Enclosing the natural occupation numbers of CH₂CHCHCHCHCHCHO

C₇H₈O is the planar all-trans zigzag CH₂–CH–CH–CH–CH–CH–CH–O, numbered 1 to 8 in that order. Its chain bonds lie in the yz plane at ±30° to +y, with the even atoms towards +z, and all its angles are 120°. It has C1–C2 = 1.35, C2–C3 = 1.45, C3–C4 = 1.36, C4–C5 = 1.45, C5–C6 = 1.36, C6–C7 = 1.47, C7–O8 = 1.22 and C–H = 1.09 Å. Ĥ is the Coulomb Hamiltonian of 8 π electrons (50 more are frozen) in 8 orbitals: π₁² π₂² π₃² π₄² of Hartree–Fock (RHF) in cc-pVDZ, and the 4 virtual π combinations closest to the STO-3G space. Its rounded integrals define a finite-basis problem, not the continuum one. Energies are in mEh, with totals counted from E(RHF) = −344.563 Eh. The Fock levels are π₁ −529 (44% on O8), π₂ −477 (27% on C3), π₃ −404, π₄ −303, π₅ 129 (20% on C3), π₆ 242 (23% on C7), π₇ 342 and π₈ 404. Percentages are uncertified weights of orbitals on atoms and, below, of vectors in excitations i → a of the RHF determinant (only the largest are listed).

ψ is the lowest of 1764 ¹A′ states (in Cs), and n₁ ≥ … ≥ n₈ are the eigenvalues of its spin-summed one-electron density matrix. Given sharp floors L under its energy and β under the next level, bound them from the energies E and occupations of trial states φ: configuration interaction truncated by excitation rank. Bounds are rounded outwards. Widths are taken from the printed bounds; other table entries, intermediate steps and diagnostics use unrounded values.

As an exception, sums of occupations come from their rounded bounds. The margin (±) from Weyl's inequality is rounded up.

The second ¹A′ level (22% π₄² → π₅²), rounded down, is β = 171. A verified Cholesky factorization of Ĥ − β plus a rank-one term proves that only ψ lies below it (this step needs the whole matrix, and is not timed below). A converged Temple bound gives L ≈ −103.099. By Eckart, the angle between φ and ψ has sin²θ ≤ (E − L)/(β − L). Half of any orbital's occupation is a probability, sin²α, and no measurement separates two states by more than their angle, so α moves by at most θ. By min–max this holds for each n_k.

CISD lies 9.2484 above L, so θ ≤ arcsin √(9.2484/274.099) ≈ 0.1848. Its n₅ = 0.0897 has α = 0.2134, so ψ's lies between 2 sin²(0.2134 − θ) and 2 sin²(0.2134 + θ), in [0.001, 0.301]. Its n₄ = 1.9198 has α = 1.3691, so ψ's lies between 2 sin²(1.3691 − θ) and 2 sin²(1.3691 + θ), in [1.715, 2]. Weyl's inequality with the trace distance gives only n₅ = 0.0897 ± 0.368, which does not even prove it positive. The last column divides by the uncertified true n₅ = 0.117.
φ | dimension | ms to find φ | E − L | θ ≤ | true θ (uncertified) | n₄ of φ | of ψ | n₅ of φ | of ψ | width/n₅
RHF | 1 | <0.1 | 103 | 0.661 | 0.38 | 2 | [1.247, 2] | 0 | [0, 0.753] | 6.4
CISD | 153 | 2 | 9.25 | 0.185 | 0.092 | 1.9198 | [1.715, 2] | 0.0897 | [0.001, 0.301] | 2.6
CISDT | 569 | 25 | 8.52 | 0.178 | 0.085 | 1.9179 | [1.723, 1.999] | 0.0915 | [0.002, 0.294] | 2.5
CISDTQ | 1195 | 180 | 0.328 | 0.0347 | 0.013 | 1.8955 | [1.862, 1.925] | 0.1153 | [0.085, 0.150] | 0.56
CISDTQ5 | 1611 | 440 | 0.258 | 0.0307 | 0.011 | 1.8952 | [1.866, 1.921] | 0.1156 | [0.088, 0.146] | 0.50
CISDTQ56 | 1747 | 690 | 0.00334 | 0.00349 | 0.0011 | 1.8942 | [1.8910, 1.8973] | 0.1167 | [0.1134, 0.1200] | 0.056

With CISDTQ56's θ ≤ 0.00349:
occupation | φ's natural orbital | in φ | α | in ψ
n₁ | 57% π₂ | 1.9519 | 1.4151 | [1.9497, 1.9540]
n₂ | 43% π₁ | 1.9421 | 1.3997 | [1.9396, 1.9444]
n₃ | 78% π₃ | 1.9260 | 1.3772 | [1.9233, 1.9287]
n₄ | 98% π₄ | 1.8942 | 1.3387 | [1.8910, 1.8973]
n₅ | 98% π₅ | 0.1167 | 0.2440 | [0.1134, 0.1200]
n₆ | 97% π₆ | 0.0740 | 0.1936 | [0.0713, 0.0767]
n₇ | 98% π₇ | 0.0528 | 0.1632 | [0.0506, 0.0551]
n₈ | 99% π₈ | 0.0424 | 0.1461 | [0.0404, 0.0445]

The weak occupations, from n₅ on, add up to [0.275, 0.297], while 8 less the others gives [0.275, 0.297]. Between 0.02 and 1.98, a common rule for choosing active orbitals, lie n₁ to n₈, and provably no others. Lowering L by 0.1 would widen n₅ to [0.099, 0.136], by 1 to [0.066, 0.180] and by 10 to [0.006, 0.352].

Varying C6–C7, with new orbitals, CISDTQ56 gives:
C6–C7 | E − L | β − L | θ ≤ | n₄ of φ | of ψ | n₅ of φ | of ψ
1.30 Å | 0.00279 | 257 | 0.00330 | 1.8875 (π₄) | [1.8844, 1.8905] | 0.1251 (π₅) | [0.1219, 0.1284]
1.47 Å | 0.00334 | 274 | 0.00349 | 1.8942 (π₄) | [1.8910, 1.8973] | 0.1167 (π₅) | [0.1134, 0.1200]
1.60 Å | 0.00359 | 281 | 0.00358 | 1.8956 (π₄) | [1.8923, 1.8988] | 0.1137 (π₅) | [0.1104, 0.1171]
1.80 Å | 0.00380 | 286 | 0.00365 | 1.8958 (π₄) | [1.8925, 1.8990] | 0.1119 (π₅) | [0.1085, 0.1153]